Two electrons in an oblate quantum dot

Two electrons in a trap with frequencies 1, 1 and 1.8 have the relative Hamiltonian H = p² + ¼[x² + y² + 3.24z²] + λ/r on ℝ³, in oscillator units, with λ = 14. E₁ ≤ E₂ ≤ … are its triplet levels that are odd in z, with angular momentum 0 about that axis.

Bounds, including ρ, are rounded outwards (lower ones down, upper ones up). Gaps come from the printed numbers.

At λ = 0, the levels 1.8(i + ½) + (j + 1), with i odd and j = 0, 2, …, begin with 3.7 at (1, 0), 5.7 at (1, 2), 7.3 at (3, 0), 7.7 at (1, 4), 9.3 at (3, 2), 9.7 at (1, 6), 10.9 at (5, 0), 11.3 at (3, 4), 11.7 at (1, 8), 12.9 at (5, 2) and 13.3 at (3, 6). The tangent 14/r ≥ 21/3.11 − 7r²/3.11³ takes 0.93084 off each squared trap frequency, leaving modes 1.5196 and 0.2630. So E₁ ≥ 9.294 from 6.7524 + 1.5 × 1.5196 + 1 × 0.2630 and E₂ ≥ 9.820 from 6.7524 + 1.5 × 1.5196 + 3 × 0.2630.

Trial functions are rᵏ Y(l, m = 0) exp(−0.325r²), with θ the angle from the z axis and |l| ≤ k ≤ D. H sends rᵏ to [l(l + 1) − k(k + 1)]rᵏ⁻² + λrᵏ⁻¹ + (1.3k + 1.95)rᵏ + (−0.1725 + 0.56 cos²θ)rᵏ⁺², and between l = 1, 3 and 5, cos²θ has diagonal 3/5, 23/45, 59/117 and couplings √(12/175) and √(400/6237).

Levels rise with λ, and if Eₙ₊₁ ≥ ρ, a state with mean η < ρ and variance σ² proves Eₙ ≥ η − σ²/(ρ − η). So start from E₁₁ ≥ 13.3, and raise λ while the Ritz value of E₁₀ (D = 28) stays under that.
λ | Ritz values just below η | η − σ²/(ρ − η) | from here on
1 | 10.06, 11.35, 11.65, 12.03 | 13.2585 − (1.1×10⁻¹¹)/(13.3 − 13.2585) | E₁₀ ≥ 13.258
4.25 | 10.89, 11.24, 12.60, 12.83 | 13.1370 − (5.7×10⁻⁹)/(13.258 − 13.1370) | E₉ ≥ 13.136
5 | 9.81, 11.15, 11.52, 12.85 | 13.1063 − (6.8×10⁻¹⁰)/(13.136 − 13.1063) | E₈ ≥ 13.106
5.5 | 9.66, 10.02, 11.32, 11.71 | 13.0081 − (4.5×10⁻¹¹)/(13.106 − 13.0081) | E₇ ≥ 13.008
8.75 | 9.42, 10.82, 11.34, 12.37 | 12.8987 − (5.5×10⁻¹⁰)/(13.008 − 12.8987) | E₆ ≥ 12.898
10.25 | 8.60, 9.99, 11.33, 11.90 | 12.8475 − (1.6×10⁻¹⁰)/(12.898 − 12.8475) | E₅ ≥ 12.847
12.75 | 9.50, 10.91, 12.18 | 12.7817 − (4.0×10⁻¹¹)/(12.847 − 12.7817) | E₄ ≥ 12.781

At λ = 14, take ρ = 12.781. On the lowest three Ritz vectors, each negative eigenvalue μ of H − ρ against (H − ρ)² gives one of Lehmann's lower bounds ρ + 1/μ, from E₃ down. E₁'s gap is relative to its Coulomb shift 6.23.
D | functions | E₃ | E₂ | E₁ | σ² for E₁ | gap | time
4 | 6 | [10.40, 13.75] | [7.77, 12.33] | ≤ 10.213 | 0.74 | – | 10 ms
6 | 12 | [11.10, 12.99] | [9.86, 11.63] | ≤ 9.983 | 0.23 | – | 20 ms
8 | 20 | [11.36, 12.72] | [9.93, 11.42] | [5.25, 9.94] | 0.044 | 75% | 20 ms
12 | 42 | [12.40, 12.61] | [11.3471, 11.3541] | [9.93145, 9.93164] | 0.00048 | 0.0030% | 20 ms
16 | 72 | [12.5938, 12.5966] | [11.353190, 11.353237] | [9.93159250, 9.93159326] | 2.1×10⁻⁶ | 1.2×10⁻⁵% | 40 ms
24 | 156 | [12.596505312, 12.596505377] | [11.353232747, 11.353232749] | [9.931593134, 9.931593135] | 1.2×10⁻¹¹ | 1.6×10⁻⁸% | 0.12 s
Neither 5.7 nor 9.820 could have served as Temple's ρ for E₁. E₁'s trial state has weights 0.5040, 0.4012, 0.0842, 0.0097, 0.0008 in l = 1, 3, 5, 7, 9, and under 0.0001 in each other l.